Density-matrix conditions for a nine-site piece of the square lattice in the Hubbard model

The sites, with one orbital each, lie on a square grid:

 1   2   3
 4       5   6
 7   8   9

The nine nearest-neighbour bonds are 1–2–3, 5–6, 7–8–9, 1–4, 3–5, 4–7 and 5–9. The Hamiltonian is H = −t Σ hᵢⱼ + U Σ nᵢ↑nᵢ↓, where hᵢⱼ = Σσ (c†ᵢσ cⱼσ + h.c.) hops along a bond. Here t = 1 and U = 4, so energies are in units of t.

We bound E₀, the lowest energy of this finite lattice model with six electrons and any spin, by minimizing ⟨H⟩ under conditions that every two-electron density matrix obeys. The dual solutions are verified in interval arithmetic.

Bounds are rounded outwards (lower ones down, upper ones up). Gaps, gains and their percentages come from the printed numbers, and those marked ≤ are rounded up.

The one-electron levels are ±2.084, ±1.572, ±1.414, ±0.432 and 0, so six free electrons close a shell below a gap of 0.982. The best determinant found, which breaks spin symmetry with |n↑ − n↓| up to 0.56, gives E₀ ≤ −6.251 and a Lanczos vector of spin 0 over 7056 determinants gives E₀ ≤ −7.458, a correlation energy of 1.207.

Averaged over spin rotations and the symmetry (1↔7, 2↔8, 3↔9), the one- and two-electron density matrices have 918 distinct entries, which fix ⟨H⟩ and are tied by ⟨Σnᵢ⟩ = 6 and ⟨c†c(Σnᵢ − 6)⟩ = 0. Condition D asks for ⟨A†A⟩ ≥ 0 for every combination A of products cc, which gives blocks of 45 singlet and 36 triplet pairs. Alone, it lets all 15 electron pairs take the ground state of two electrons with the one-body terms divided by 5. That energy is at least −0.7758 for a singlet and −0.7312 for a triplet, so E₀ ≥ 15×(−0.7758) = −11.6370. This puts 4.96 electrons in one orbital.

Q does the same for c†c†, and G for c†c less a constant, with 81 charge and 81 spin operators. T1 and T2 ask for ⟨A†A + AA†⟩ ≥ 0 with A made of ccc or of c†cc, in which three-electron terms cancel. Here their terms lie on at most two sites or on one of the 10 connected triples. Symmetry splits the blocks further.

conditions | largest block | seconds | E₀ ≥ | gap/correlation energy
DQ | 27 | 0.5 | −8.735 | 106%
DG | 45 | 1.0 | −7.728 | 22%
DQG | 45 | 1.1 | −7.668 | 17%
DQG + T1 | 49 | 1.4 | −7.626 | 14%
DQG + T2 terms within a bond | 45 | 1.1 | −7.660 | 17%
DQG + T2 terms on any two sites | 123 | 1.9 | −7.584 | 10%
DQG + T1 + T2 | 153 | 4.5 | −7.544 | 7.1%

The optima found violate the missing conditions by these lowest eigenvalues, for A with a unit vector of coefficients over distinct products of spin orbitals.

optimum | Q (singlet, triplet) | G (charge, spin) | T1 (spin ½, 3/2) | T2 (spin ½, 3/2)
D | −1.8, −1.8 | −3.2, −9.9 | −1.3, −0.69 | −4.2, −3.9
DQ | imposed | −0.18, −0.26 | −0.059, −0.010 | −0.23, −0.22
DG | −0.073, ≥ 0 | imposed | −0.038, ≥ 0 | −0.025, −0.0059
DQG | imposed | imposed | −0.011, ≥ 0 | −0.020, −0.0068
DQG + T1 | imposed | imposed | imposed | −0.016, −0.0053

A most violated T2 operator at the DQG optimum has 6%, 69% and 25% of its weight on one, two and three sites. Of the 0.124 that T1 and T2 gain together, T1 alone brings 34% and T2 within bonds 6%. Taking one block out of DQG lowers its unrounded bound by 0.934 for D's singlets, 0.314 for G's spin block, 0.060 for Q's singlets, 0.058 for G's charge block and 0.041 for D's triplets, and by under 0.001 for Q's triplets. Some of the uncertified optimal moments compare with the symmetry-averaged trial state's as follows.

moment | DQ | DQG | all five | trial state
⟨n₁⟩ | 0.699 | 0.691 | 0.691 | 0.697
⟨n₂⟩ | 0.695 | 0.692 | 0.697 | 0.703
⟨n₃⟩ | 0.659 | 0.653 | 0.650 | 0.646
⟨n₄⟩ | 0.684 | 0.673 | 0.668 | 0.667
⟨n₅⟩ | 0.741 | 0.726 | 0.725 | 0.731
⟨n₁↑n₁↓⟩ | 0.014 | 0.035 | 0.043 | 0.047
⟨n₂↑n₂↓⟩ | 0.015 | 0.034 | 0.044 | 0.048
⟨n₃↑n₃↓⟩ | 0.008 | 0.025 | 0.032 | 0.035
⟨n₄↑n₄↓⟩ | 0.012 | 0.031 | 0.038 | 0.040
⟨n₅↑n₅↓⟩ | 0.024 | 0.062 | 0.068 | 0.072
⟨h₁₂⟩ | 1.091 | 1.032 | 1.064 | 1.083
⟨h₁₄⟩ | 1.030 | 0.982 | 0.988 | 0.986
⟨h₂₃⟩ | 1.008 | 0.971 | 0.989 | 0.985
⟨h₃₅⟩ | 0.928 | 0.896 | 0.903 | 0.896
⟨h₅₆⟩ | 1.065 | 1.063 | 1.070 | 1.085
⟨S₁·S₂⟩ | −0.306 | −0.187 | −0.195 | −0.204
⟨S₁·S₄⟩ | −0.273 | −0.164 | −0.156 | −0.156
⟨S₂·S₃⟩ | −0.250 | −0.148 | −0.152 | −0.153
⟨S₃·S₅⟩ | −0.228 | −0.134 | −0.126 | −0.123
natural occupation 2 | 1.907 | 1.803 | 1.820 | 1.838
natural occupation 3 | 1.789 | 1.705 | 1.770 | 1.820
natural occupation 4 | 0.081 | 0.187 | 0.161 | 0.119
natural occupation 5 | 0.075 | 0.133 | 0.101 | 0.100

As the electron number N varies, the first three rungs give these lower bounds.

N | best determinant | trial spin | E₀ ≤ | DQ | DG | DQG | last gap/correlation energy
2 | −3.77693 | 0 | −3.95770 | −3.95771 | −3.95771 | −3.95771 | ≤0.01%
3 | −5.070 | 1/2 | −5.251 | −5.409 | −5.301 | −5.294 | 24%
4 | −5.899 | 1 | −6.337 | −6.711 | −6.470 | −6.450 | 26%
5 | −6.236 | 1/2 | −7.057 | −7.829 | −7.288 | −7.236 | 22%
6 | −6.251 | 0 | −7.458 | −8.735 | −7.728 | −7.668 | 17%
7 | −5.800 | 1/2 | −7.112 | −8.925 | −7.650 | −7.534 | 32%
8 | −4.981 | 0 | −6.199 | −8.493 | −6.976 | −6.844 | 53%